2 + 4 unequal charges on the sphere S² with the Gaussian core exp(−3r²)

6 classical particles lie on the unit sphere in ℝ³: 2 of kind A with charge q = 1 and 4 of kind B with charge q = 3. A pair at chord distance r has the energy qq′ times exp(−3r²). Enclose the lowest total energy E₀.

Bounds are rounded outwards (lower ones down, upper ones up). Unless stated otherwise, gaps come from the printed bounds.

With t = x·y = 1 − r²/2, two unit charges have f(t) = exp(6t − 6). The zonal polynomials of S² are P₁ = t, P₂ = (3t² − 1)/2, P₃ = (5t³ − 3t)/2, P₄ = (35t⁴ − 30t² + 3)/8, … By the addition theorem, Σ_ij z_i z_j P_k(t_ij) ≥ 0 for any weights z.

First take z = q. Then any h = Σ c_k P_k ≤ f with c₁, c₂, … ≥ 0 gives E₀ ≥ [196c₀ − 38h(1)]/2, as Σq = 14 and Σq² = 38. That is the Delsarte–Yudin problem for M = 98/19 ≈ 5.158 equal particles. If their low multipoles vanished, a particle's partners would have Σ t^j = M⟨t^j⟩ − 1, with the uniform average ⟨t^j⟩, that is −1, 0.7193, −1, … The best h of degree m touches f at the nodes t of their Gauss or Radau rule, with weights w, and proves 19 Σ w f. The table uses the unrounded t and w.
m | t (w) | f(t) | lower bound
1 | −0.241 (4.16) | 0.0005855 | 0.0462
2 | −1 (0.69), −0.089 (3.47) | 6.144×10⁻⁶, 0.001454 | 0.0958

A single h touches f at the same t for all pairs, whatever their charges. Instead give pairs of the kinds a and b their own h_ab = c_ab + Σ G_k[a, b] P_k ≤ f. If the matrices G_k are positive semidefinite, each multipole term T_k = ½ Σ_ij q_i q_j G_k[a_i, a_j] P_k(t_ij) is nonnegative, and E is a constant plus Σ_pairs qq′(f − h_ab) + Σ T_k. A certificate of degree 2, checked in interval arithmetic, is
h_AA = 0.011972 + 0.03953 P₁ + 0.02666 P₂
h_AB = 0.007926 + 0.01909 P₁ + 0.01116 P₂
h_BB = 0.004546 + 0.00922 P₁ + 0.00468 P₂
The G_k pass an exact positivity test, with determinants 3.9×10⁻⁸, 2.2×10⁻⁷. The constant is qq′c_ab for each pair, less ½q² Σ_k G_k[a, a] for each particle:
E₀ ≥ 1 × 0.011972 + 24 × 0.007926 + 54 × 0.004546 − 1 × 0.06619 − 18 × 0.0139 = 0.13129.

Semidefinite programs give the best certificates. The middle columns are the dual optimum's nearest shell with at least 0.05 partners, as t (partners), and are uncertified.
degree | A around A | A around B | B around B | lower bound | seconds
1 | −0.044 (1) | −0.155 (2) | −0.266 (3) | 0.0524 | 0.09
2 | 0.226 (1) | 0.058 (1.49) | −0.11 (2.58) | 0.13160 | 0.1
3 | 0.236 (0.79) | 0.057 (1.55) | −0.103 (2.51) | 0.13352 | 0.07
6 | 0.229 (0.8) | 0.057 (1.55) | −0.1 (2.5) | 0.13384 | 0.2
12 | 0.229 (0.8) | 0.057 (1.55) | −0.1 (2.5) | 0.13384 | 0.3

The best of 800 numerical descents (point group C2v) has its nearest pairs in these ranges (up to four in a row).
pairs | t (partners) | energy of all such pairs
A around A | 0.14 (1) | 0.00560
A around B | 0.09 (1), −0.0006 (0.5), −0.99 (0.5) | 0.06457
B around B | −0.07 (2), −0.13 (0.5), −0.97 (0.5) | 0.06701
So 0.13384 ≤ E₀ ≤ 0.13718. Relative to the upper bound, the gap is 30% with a single h of degree 2, and with matrices 62% at degree 1, 4.1% at 2, 2.7% at 3, 2.4% at 6 and 2.4% at 12.

From unrounded values, the last gap comes from f − h on AB pairs (32%), T₅ (23%), f − h on AA pairs (17%), f − h on BB pairs (16%) and other terms, each no larger (12% in all). In the degree-12 certificate, the top eigenvectors of G₁, G₂, …, times the charges, weight a B 1.41, 1.18, 0.65 times as much as an A, against the charge ratio 3.